Randomly cut springs in a harmonic rock-salt lattice: the zero-point energy

Atoms of mass 1 (A) and 2 (B) on the infinite rock-salt lattice (simple cubic, with A and B sites alternating) have one displacement x each. An A site (1/2 of all) has 6 neighbours, and a B site has 6 neighbours. A bond costs ½K(x_i − x_j)², with K = 1, and each site has a tether 2x². Independently, with probability 1/2, each bond is removed.
Bound the quantum ground-state energy per atom, e, with ħ = 1.

Bounds and ranges, including those in percent, are rounded outwards (lower ends down, upper ends up). Gaps and other percentages come from the printed bounds.

Let ξ = 1 or 0 be the factor on a bond's stiffness, so that ξ_k = ⟨ξᵏ⟩ = 1/2 for every k ≥ 1. With D the force-constant matrix in mass-weighted coordinates, e = ½ tr √D per atom. This is 1.339245 to 1.339246 if every ξ = 1, and 0.853553 to 0.853554 if every ξ = 0. It is jointly concave in the ξ's and, as a trace norm, jointly convex in their square roots. By Jensen's inequality, the uniform crystal with ξ = 1/2 gives e ≤ 1.125, and that with ξ = 1/4 = ⟨√ξ⟩² gives e ≥ 0.999. Raising one ξ lowers D^(−1/2), and with it the slope of e in any other, so e is also concave in the probability. Two pure domains thus give e ≥ 1/2 × 1.339245 + 1/2 × 0.853553 ≥ 1.096.

At most μ₀ = 1 mode per atom can have ω > 0. The moments μ_k = tr Dᵏ per atom are sums over closed walks on the springs. Staying on one has the weight K(1/m_i + 1/m_j), and stepping to another at the same atom ±K/m (a tether is a spring with one end fixed). Using one bond j times brings a factor ξ_j:
μ₁ = 3 + (9/2)ξ₁ = 21/4
μ₂ = 10 + 30ξ₁ + (27/4)ξ₂ + (75/4)ξ₁² = 529/16
μ₃ = 36 + 162ξ₁ + (135/2)ξ₂ + (405/2)ξ₁² + (81/8)ξ₃ + (675/8)ξ₁ξ₂ + (135/2)ξ₁³ = 7551/32
μ₄ = 136 + 816ξ₁ + 474ξ₂ + 1530ξ₁² + 135ξ₃ + 1185ξ₁ξ₂ + 1020ξ₁³ + (243/16)ξ₄ + (675/4)ξ₁ξ₃ + (1605/16)ξ₂² + (1215/2)ξ₁²ξ₂ + (789/4)ξ₁⁴ = 14543/8

Now 2e sums ω over the modes, and μ_k sums ω²ᵏ. By Hölder's inequality, e ≤ ½√(μ₀μ₁) ≤ 1.1457 and e ≥ ½√(μ₁³/μ₂) ≥ 1.0460. Polynomials that are nonnegative for ω ≥ 0 and have no odd power beyond ω, summed over the modes, do better:
(ω − 2)²(ω − 3)²(ω² + 10ω + 31) = ω⁶ − 32ω⁴ + 583ω² − 1500ω + 1116 ≥ 0, so 3000e ≤ 1116μ₀ + 583μ₁ − 32μ₂ + μ₃, or e ≤ 1.1183.
ω(ω − 2)²(ω − 3)²(31ω³ + 310ω² + 1111ω + 1500) = 31ω⁸ − 842ω⁶ + 8623ω⁴ − 50004ω² + 54000ω ≥ 0, so 108000e ≥ 50004μ₁ − 8623μ₂ + 842μ₃ − 31μ₄, or e ≥ 1.1088.

Such polynomials with n double roots need the moments up to μ_2n, and the best roots are Gauss nodes. The moments are exact, from an expansion in the fluctuations of ξ with the listed number of terms.
n | μ_2n/μ_(2n−1) | terms | e ≥ | e ≤ | gap/upper bound | seconds from n − 1 to n
2 | 7.70 | 524 | 1.1101 | 1.1176 | 0.67% | 0.006
3 | 8.34 | 6580 | 1.11595 | 1.11672 | 0.069% | 0.03
4 | 8.71 | 79930 | 1.116522 | 1.116644 | 0.011% | 0.3
5 | 8.99 | 954486 | 1.116620 | 1.116636 | 0.0014% | 6
In all, 1.116620 ≤ e ≤ 1.116636.

The random mixture lies 1.844% to 1.846% above two pure domains. At other probabilities, with n = 4:
probability | μ₁ | μ₂ | e ≥ | e ≤ | excess over domains
0.1 | 7.05 | 58.2625 | 1.297292 | 1.297338 | 0.512% to 0.517%
0.25 | 6.375 | 48.109375 | 1.232101 | 1.232169 | 1.172% to 1.179%
0.75 | 4.125 | 20.359375 | 0.990932 | 0.991052 | 1.63% to 1.65%
0.9 | 3.45 | 13.8625 | 0.910057 | 0.910105 | 0.879% to 0.885%